Certified bond orders and charges of acrylamide in the Pariser–Parr–Pople model

The molecule is C₃H₅NO, with the SMILES C=CC(N)=O. Its five heavy atoms, numbered in that order, have one π orbital each, and the four bonds are 1–2–3–4 and 3–5. The Hamiltonian is H = −t Σ hᵢⱼ + Σ εᵢnᵢ + U Σ nᵢ↑nᵢ↓ + Σ Vᵢⱼ(nᵢ − zᵢ)(nⱼ − zⱼ), where hᵢⱼ = Σσ (c†ᵢσ cⱼσ + h.c.) hops along a bond. Here t = 2.4 eV and U = 11.26 eV. The site energy εᵢ is −10 eV on nitrogen 4, −4 eV on oxygen 5, and 0 elsewhere. The core charge zᵢ is 2 on atom 4, and 1 elsewhere. The geometry is idealized as flat, with bonds of 1.4 Å and 120° angles; 1–2–3–5 is trans. The last sum has each pair of atoms once. At r Å apart, Vᵢⱼ is Ohno's form U/√(1 + (Ur/14.4)²) rounded to 0.01 eV, which at the shortest distances gives 7.59 eV at 1.40 Å, 5.25 eV at 2.425 Å and 4.68 eV at 2.80 Å.

Consider the lowest state of this finite lattice model with six π electrons and total spin S = Sᶻ = 0, or the equal mixture if there are several. We bound its expectation values of 11 local operators X, such as h₁₂, n₄, n₃↑n₃↓ and S₁·S₂. A bond's order is ⟨hᵢⱼ⟩/2.

Bounds are rounded outwards (lower ones down, upper ones up). Ratios and percentages come from the printed numbers.

The Hückel levels are −10.627, −5.167, −2.774, 0.812 and 3.755 eV, so six free electrons close a shell below a gap of 3.586 eV. Atom by atom, the frontier orbitals are (0.59, 0.68, 0.20, −0.07, −0.39) at −2.774 eV and (0.68, −0.23, −0.61, 0.13, 0.30) at 0.812 eV. A numerical eigenvector of spin 0 over 100 determinants shows that the lowest singlet has ⟨H⟩ ≤ −22.7593 eV, against −22.2720 eV for the best determinant found, a correlation energy of 0.4873 eV. So that singlet's ⟨X⟩ lies between the least and greatest values over all moments that obey its ceiling on ⟨H⟩, make ⟨A†B⟩ a positive semidefinite matrix, and have ⟨A†Z⟩ = 0 for Z = Σnᵢ − 6 and the total Sᶻ and S⁺. They are also invariant under spin rotations. A and B run over 1, cᵢσ, nᵢ, nᵢ↑nᵢ↓, cᵢ↑cᵢ↓ and the spins Sᵢ and the families below, together with adjoints, spin-rotated images and i ↔ j.

level | added | moments | ⟨H⟩ ≥ | room under the ceiling | room/correlation energy | seconds for all X
1 | nᵢ↓cᵢ↑ on the 5 atoms | 110 | −23.5546 | 0.7953 | 163% | 1.7
2 | c†c and cc on all 10 pairs (the D, Q and G conditions); Sᶻᵢcⱼ↑ + S⁻ᵢcⱼ↓ on the 4 bonds | 304 | −22.7728 | 0.0135 | 2.8% | 8.2
3 | nᵢcⱼ↑ on the 4 bonds; c†ⱼ↓cᵢ↑cᵢ↓ on the 4 bonds; Sᶻᵢcₖ↑ + S⁻ᵢcₖ↓ on the 4 pairs i, k two bonds apart | 553 | −22.7626 | 0.0033 | 0.68% | 25
4 | stationarity conditions, ⟨[H, A†B]⟩ = 0, true of any eigenstate, for A and B of the form cᵢ↑ or nᵢ↓cᵢ↑ | 575 | −22.7625 | 0.0032 | 0.66% | 23

Each end of each interval on ⟨X⟩ has its own verified certificate.

X | free electrons | level 1 | level 2 | level 3 | level 4 | trial state
h₁₂ | 1.712 | [1.10, 2.00] | [1.710, 1.824] | [1.7443, 1.8002] | [1.7517, 1.7943] | 1.7744
h₂₃ | 0.998 | [0.09, 1.40] | [0.546, 0.710] | [0.5843, 0.6660] | [0.6173, 0.6321] | 0.6241
h₃₄ | 0.578 | [0.47, 1.69] | [1.110, 1.268] | [1.1534, 1.2313] | [1.1848, 1.2019] | 1.1932
h₃₅ | 1.180 | [0.57, 1.74] | [1.267, 1.409] | [1.3055, 1.3758] | [1.3335, 1.3478] | 1.3417
h₁₂ − h₂₃ | 0.714 | [−0.13, 1.86] | [1.02, 1.26] | [1.0882, 1.2068] | [1.1246, 1.1716] | 1.1503
n₃ | 0.543 | [0.42, 1.23] | [0.716, 0.824] | [0.7419, 0.7950] | [0.7597, 0.7773] | 0.7676
n₄ | 1.942 | [1.22, 1.96] | [1.631, 1.729] | [1.6563, 1.7045] | [1.6713, 1.6891] | 1.6815
n₃↑n₃↓ | 0.074 | [0.00, 0.41] | [0.103, 0.151] | [0.1163, 0.1402] | [0.1224, 0.1344] | 0.1279
n₄↑n₄↓ | 0.943 | [0.26, 0.96] | [0.643, 0.736] | [0.6681, 0.7137] | [0.6803, 0.7010] | 0.6919
S₁·S₂ | −0.275 | [−0.66, 0.66] | [−0.484, −0.429] | [−0.4699, −0.4429] | [−0.4663, −0.4461] | −0.4565
S₂·S₃ | −0.093 | [−0.56, 0.56] | [−0.074, −0.034] | [−0.0611, −0.0391] | [−0.0562, −0.0425] | −0.0491

Level 2 proves that bond 1–2 has a higher order than 2–3, that the interaction raises ⟨n₃↑n₃↓⟩, that the interaction lowers ⟨S₁·S₂⟩ and that atom 3 has a positive π charge. Subtracting level 4's intervals of h₁₂ and h₂₃ would give [1.1196, 1.1770], 1.22 times as wide as bounding the difference itself. Stationarity narrows the intervals by 24% for h₁₂ up to 82% for h₂₃.

A worse trial state raises the ceiling. At level 3 the interval for h₂₃ then grows like this:

ceiling raised by | room | interval | width/√room
0 | 0.0033 | [0.5843, 0.6660] | 1.4
0.003 | 0.0063 | [0.5686, 0.6815] | 1.4
0.01 | 0.0133 | [0.5429, 0.7069] | 1.4
0.05 | 0.0533 | [0.4602, 0.7883] | 1.4

From the first row to the third, the width goes as the room to the power 0.50, near the ½ expected if the least energy at fixed ⟨X⟩ is quadratic in ⟨X⟩.